Frustrating spins 1 on a 7-site fragment of the face-centred cubic lattice

All 7 sites have spin s = 1. H = Σ J Sᵢ·Sⱼ over 12 bonds:
J = 1 on 1–2, 1–3, 3–5, 4–5, 4–7, 6–7
J = x on 2–3, 2–4, 2–6, 3–4, 3–6, 4–6
As x rises from 0, bound the first point x* at which the ground state's total spin changes.

Bounds are rounded outwards (lower ones down, upper ones up), and the intercepts and slopes of the states' lines are rounded up. Percentages come from the printed bounds.

Write H = A + xB. For x ≤ 0, Lieb–Mattis applies to the sublattices {1,5,7} and {2,3,4,6}, of spins 3×1 = 3 and 4×1 = 4, so S = 1. Let E be the lowest energy with S = 1, and F that of the other 7 sectors. Certified diagonalization (<0.1 s) gives, at x = 0:
S | multiplets | energy ≥ | slope ⟨B⟩ ≤
0 | 36 | −8.304 | 0.263
1 | 91 | −8.635 | 4.412
2 | 105 | −7.524 | 4.569
3 | 84 | −5.903 | 4.592
4 | 49 | −3.748 | 4.819
The 3 sectors left out have energy ≥ −1.075.

Split B into solvable pieces, with S(…) summing spins:
  0.5 S(2,3,4,6)² ≥ 0
Subtract the squares' s(s+1) terms, 2×2 = 4. So B ≥ −4. By Weyl, F ≥ −8.304 − 4x while E's state at x = 0 gives E ≤ −8.634 + 4.412x, so x* ≥ 0.33/8.412 ≥ 0.0392.

E and F are concave, so they lie above their chords and below their states' lines ⟨A⟩ + x⟨B⟩. The spin holds while one of E's lines is under F's chords, and has changed once one of F's lines is under E's chords. A coarse scan first finds the spin changed at x = 0.5, so start there.
x = 0.5: E ≥ −8.169 with line −7.055 − 2.224x, and F ≥ −8.566 (S = 0) with line −7.906 − 1.316x.
  −8.634 + 4.412x minus F's chord is −0.33 at 0 and 2.138 at 0.5, so x* ≥ 0.5×0.33/2.468 ≥ 0.066.
  −7.906 − 1.316x minus E's chord is 0.729 at 0 and −0.395 at 0.5, so x* ≤ 0.5×0.729/1.124 ≤ 0.33.
x = 0.2: E ≥ −7.906 with line −8.372 + 2.334x, and F ≥ −8.311 (S = 0) with line −8.24 − 0.354x.
  −8.634 + 4.412x minus F's chord is −0.33 at 0 and 0.5594 at 0.2, so x* ≥ 0.2×0.33/0.8894 ≥ 0.074.
  S = 0's line from x = 0, −8.303 + 0.263x, minus E's chord is 0.332 at 0 and −0.3444 at 0.2, so x* ≤ 0.2×0.332/0.6764 ≤ 0.099.
x = 0.09: E ≥ −8.2605 with line −8.6071 + 3.8522x, and F ≥ −8.2917 (S = 0) with line −8.2914 − 0.0016x.
  −8.6071 + 3.8522x minus F's chord is −0.3031 at 0 and 0.031298 at 0.09, so x* ≥ 0.09×0.3031/0.334398 ≥ 0.08157.
  −8.2914 − 0.0016x minus E's chord is 0.3436 at 0 and −0.031044 at 0.09, so x* ≤ 0.09×0.3436/0.374644 ≤ 0.08255.
x = 0.082: E ≥ −8.2916 with line −8.6125 + 3.9155x, and F ≥ −8.2918 (S = 0) with line −8.2936 + 0.0229x.
  −8.6125 + 3.9155x minus F's chord is −0.3085 at 0 and 0.000371 at 0.082, so x* ≥ 0.082×0.3085/0.308871 ≥ 0.08190.
  −8.2936 + 0.0229x minus E's chord is 0.3414 at 0 and −0.0001222 at 0.082, so x* ≤ 0.082×0.3414/0.3415222 ≤ 0.08198.

So 0.08190 ≤ x* ≤ 0.08198. The width is 0.098% of the lower end, and Weyl's bound reached 48% of that end. To first order in x, S = 0 would cross at (−8.304 + 8.635)/(4.412 − 0.263) ≈ 0.0798. Classical spins start to cant near 0.0732. Further diagonalization finds a ground state with S = 0 at x = 0.0822, 0.5 and 1; S = 1 at x = 1.5, 2, 3, 5 and 10.